Delsarte–Yudin bounds for 44 particles on the sphere S⁴ with the image-screened repulsion 1/r − 1/√(r² + 1)

N = 44 classical particles lie on the unit sphere in ℝ⁵, and r is the chord between two. The energy E sums 1/r − 1/√(r² + 1) over all 946 pairs, and E₀ is its minimum.

Bounds are rounded outwards (lower ones down, upper ones up). Gaps come from the printed bounds, and shares of the gap are rounded so that they add up.

Write 1/r − 1/√(r² + 1) as f(t), with t = x·y = 1 − r²/2. The zonal polynomials of S⁴ are P₁ = t, P₂ = (5t² − 1)/4, P₃ = (7t³ − 3t)/4, P₄ = (21t⁴ − 14t² + 1)/8, P₅ = (33t⁵ − 30t³ + 5t)/8, P₆ = (429t⁶ − 495t⁴ + 135t² − 5)/64, … By the addition theorem, each structure factor S_k = 1 + (1/22) Σ_pairs P_k(t) is a sum of squares. For h = Σ c_k P_k,
E = 968 c₀ − 22 h(1) + Σ_pairs (f − h) + 22 Σ_(k≥1) c_k S_k,
so E₀ ≥ 968 c₀ − 22 h(1) if h ≤ f and c₁, c₂, … ≥ 0.

Where should h touch f? The uniform moments are ⟨t^j⟩ = 0, 1/5, 0, 3/35, 0, 1/21, … If S₁ to S_m vanished, a particle's 43 partners would have Σ t^j = 44⟨t^j⟩ − 1 = −1, 39/5, −1, 97/35, −1, 23/21, … up to j = m. Rule m, the Gauss or Radau quadrature for these sums, puts w partners at each root t of a polynomial. As f's derivatives are nonnegative, its Hermite interpolant there is an h ≤ f. Each has c_k ≥ 0, and proves E₀ ≥ 22 Σ w f. The last column is the rule's own 1 + Σ w P_(m+1)(t), which no real configuration can make negative. All entries are calculated from the unrounded t and w.
m | polynomial | t (w) | f(t) | lower bound | S_(m+1)
1 | 43t + 1 | −0.023 (43) | 0.1261 | 119.2 | −9.7
2 | (t + 1)(105t − 17) | −1 (6.85), 0.162 (36.15) | 0.05279, 0.1611 | 136.0 | −10
3 | 95t² + 10t − 17 | −0.479 (20.02), 0.374 (22.98) | 0.07879, 0.2272 | 149.57 | −3.3
4 | (t + 1)(119t² − 14t − 17) | −1 (1.82), −0.324 (22.68), 0.441 (18.5) | 0.05279, 0.09099, 0.2588 | 152.83 | −2.4
5 | 84t³ + 35t² − 26t − 5 | −0.729 (6.79), −0.169 (20.73), 0.482 (15.48) | 0.06413, 0.1066, 0.2816 | 154.113 | 0.80
At m = 6 the rule needs w = −2.6 at t = −1. Rule 5 has S₇ = 3.9, S₈ = 1.1, S₉ = −1.2, S₁₀ = 1.1, S₁₁ = 1.4.

For an explicit h of degree 5, round the nodes to −0.7, −0.7, −0.2, −0.2, 0.5, 0.5 (doubled where h is tangent). Calculated unrounded and shown to 6 decimals, f's divided differences are
order 0: 0.065595, 0.065595, 0.103171, 0.103171, 0.292893, 0.292893
order 1: 0.05116, 0.075152, 0.109449, 0.271032, 0.646447
order 2: 0.047986, 0.068594, 0.230832, 0.536307
order 3: 0.041217, 0.135198, 0.436394
order 4: 0.078318, 0.250996
order 5: 0.143899
h = 0.065595 + 0.05116(t + 0.7) + 0.047986(t + 0.7)² + 0.041217(t + 0.7)²(t + 0.2) + 0.078318(t + 0.7)²(t + 0.2)² + 0.143899(t + 0.7)²(t + 0.2)²(t − 0.5)
= 0.129084 + 0.154502t + 0.157136t² + 0.209529t³ + 0.265386t⁴ + 0.143899t⁵
= 0.183258 + 0.278562 P₁ + 0.267248 P₂ + 0.194484 P₃ + 0.1011 P₄ + 0.034885 P₅.
Here f − h = (t + 0.7)²(t + 0.2)²(t − 0.5)² f⁽⁶⁾(ξ)/720 ≥ 0, h(1) = 1.05954 and E₀ ≥ 154.08.

Rule 5 violates S₉ ≥ 0. Linear programs go further, with h ≤ f proved in interval arithmetic.
degree | k > 5 held at S_k ≈ 0 | nearest shells t (w) with w ≥ 0.01, uncertified | lower bound | next S_k ≤ −0.002 (k ≤ 20) | seconds
9 | 9 | −0.414 (7.46), −0.097 (16), 0.489 (14.87) | 154.229 | – | 0.08

The best of 1000 numerical descents has, numerically, 12 kinds of site, with t from −0.861 to 0.617. Its verified energy gives 154.229 ≤ E₀ ≤ 154.574. Random positions average 189.20, so the correlation energy (the amount that the upper bound saves) is 34.63. Relative to the correlation energy, the gap is 102% at degree 1, 54% at 2, 14% at 3, 5.0% at 4, 1.3% at 5 and 1.0% at 9.

Of the remaining gap of 0.345, Σ (f − h) supplies 63.9% (all shares are uncertified, and from unrounded values). Here the trial's pairs are assigned to the relaxed optimum's nearest shell in t:
r | partners, relaxed | partners, trial | share of gap
1.011 | 14.9 | 15.45 | 50.8%
1.481 | 16.0 | 13.36 | 7.1%
1.682 | 7.46 | 9.55 | 1.7%
1.885 | 4.67 | 4.64 | 4.3%
The S_k supply 36.1%. Forbidding P_k at degree 9 adds the last column to the relative gap. A 0 means zero within the solvers' tolerance.
k | c_k | relaxed S_k | trial S_k | share of gap | loss
1 | 0.278 | 0 | 3.4×10⁻⁸ | under 0.1% | 248%
2 | 0.265 | 0 | 0.00012 | 0.2% | 89%
3 | 0.191 | 0 | 0.0036 | 4.4% | 43%
4 | 0.0999 | 0 | 0.013 | 8.5% | 13%
5 | 0.0358 | 0 | 0.032 | 7.2% | 3.4%
6 | 0 | 1.2 | 1.5 | 0% | 0
7 | 0 | 3.2 | 2.7 | 0% | 0
8 | 0 | 1.1 | 0.68 | 0% | 0
9 | 0.00526 | 0 | 0.47 | 15.8% | 0.33%

No slack term can exceed the gap, so a ground state has every r ≥ 0.5 (by interval bounds on the last f − h; the trial's least is 0.876) and S₁ ≤ 0.345/(22c₁) ≤ 0.057, or |Σx| ≤ 1.6.